Chiral two-photon Rabi model with a Kerr term: fourth level of a sector

A doublet (σz = ±1, σ₊ = σ₋† = |↑⟩⟨↓|) couples to untruncated oscillators a and b. In units of a's quantum,
H = a†a + b†b + 0.1σz + 0.1a†²a² + 0.3(a²σ₊ + a†²σ₋) + 0.3(b†²σ₊ + b²σ₋).
Enclose the fourth-lowest eigenvalue E among the states that H connects to |0,0,↑⟩ (no quanta in a, none in b).

Bounds are rounded outwards (lower ones down, upper ones up). Gaps and percentage errors come from the printed numbers.

b²σ₋ annihilates |0,0,↑⟩, and a†²σ₋ and b†²σ₊ alternately generate |0,0,↑⟩, |2,0,↓⟩, |2,2,↑⟩, |4,2,↓⟩, |4,4,↑⟩, …. In this chain d(n) = ⟨n|H|n⟩ and β(n) = ⟨n−1|H|n⟩², counting sites from 0.
|2j,2j,↑⟩: d(2j) = 2j + 2j + 0.1 + 0.1(2j)(2j−1) = 0.4j² + 3.8j + 0.1, β(2j) = 0.09(2j)(2j−1).
|2j+2,2j,↓⟩: d(2j+1) = (2j+2) + 2j − 0.1 + 0.1(2j+2)(2j+1) = 0.4j² + 4.6j + 2.1, β(2j+1) = 0.09(2j+2)(2j+1).
Thus d = 0.1, 2.1, 4.3, 7.1, 9.3, 12.9, 15.1, 19.5, … and β = 0, 0.18, 0.18, 1.08, 1.08, 2.7, 2.7, 5.04, ….

For any weight q > 0, a link can lower the energy by at most qψ(n)² + (β/q)ψ(n−1)², by a completed square. So H ≥ diag R, with R(n) = d(n) − q(n) − β(n+1)/q(n+1) and q(0) = 0. For the tail, q(2j) = 0.4(2j) and q(2j+1) = 0.8(2j+2) give
R(2j) = 0.4j² + 3.8j + 0.1 − 0.4(2j) − 0.1125(2j+1) = 0.4j² + 2.775j − 0.0125,
R(2j+1) = 0.4j² + 4.6j + 2.1 − 0.8(2j+2) − 0.225(2j+1) = 0.4j² + 2.55j + 0.275.
Beyond site 7, R(n) ≥ R(9) = 16.875 ≥ x = 6.939, so there the pivots of H − x, eliminated inwards by p(n) = d(n) − x − β(n+1)/p(n+1), are at least q(n). From q(8) = 3.2, rounding down:
p(7): 12.561 − 5.04/3.2 → 10.986
p(6): 8.161 − 5.04/10.986 → 7.702
p(5): 5.961 − 2.7/7.702 → 5.61
p(4): 2.361 − 2.7/5.61 → 1.879
p(3): 0.161 − 1.08/1.879 → −0.414
p(2): −2.639 + 1.08/0.414 → −0.031
p(1): −4.839 + 0.18/0.031 → 0.967
p(0): −6.839 − 0.18/0.967 → −7.026
With three negative pivots, Sylvester's law of inertia allows at most three levels below x, so E ≥ 6.939.

Cutting the chain after site 7 can only raise each level (Ritz). At x = 6.941, rounding up:
p(7): 12.559 → 12.559
p(6): 8.159 − 5.04/12.559 → 7.758
p(5): 5.959 − 2.7/7.758 → 5.611
p(4): 2.359 − 2.7/5.611 → 1.878
p(3): 0.159 − 1.08/1.878 → −0.416
p(2): −2.641 + 1.08/0.416 → −0.044
p(1): −4.841 + 0.18/0.044 → −0.75
p(0): −6.841 + 0.18/0.75 → −6.601
Four are negative, so E < 6.941.

Likewise, with more digits and enough sites to converge, for levels 1 to 5:
level | uncoupled | lower | upper
1 | 0.1 | 0.0119 | 0.0120
2 | 2.1 | 2.0990 | 2.0991
3 | 4.3 | 4.0189 | 4.0190
4 | 7.1 | 6.9400 | 6.9401
5 | 9.3 | 9.0956 | 9.0957
Levels 2 and 3 stay at least 1.91 apart.

Levels 3 to 5 have the mean spacing D ≈ 2.54. Each row is a separate certificate, whose pivots keep more digits than the worked ones.
last site kept | lower (pivots) | upper (chain cut there) | gap/D | time
3 | 6.85 | 7.45 | 0.24 | 5 ms
4 | 6.92 | 7.03 | 0.043 | 4 ms
5 | 6.923 | 6.946 | 0.0091 | 4 ms
6 | 6.93978 | 6.94041 | 2.5e-4 | 5 ms
8 | 6.94009802 | 6.94009870 | 2.7e-7 | 6 ms
9 | 6.940098404 | 6.940098435 | 1.2e-8 | 4 ms

The uncertified eigenvector's largest weights are 67% on |4,2,↓⟩, 20% on |4,4,↑⟩ and 11% on |2,2,↑⟩, with ⟨a†a⟩ ≈ 3.82, ⟨b†b⟩ ≈ 2.45 and ⟨σz⟩ ≈ −0.375. Second-order perturbation theory about site 3 gives 7.1 + 1.08/2.8 − 1.08/2.2 ≈ 6.995, which is too high by 2.2% of D.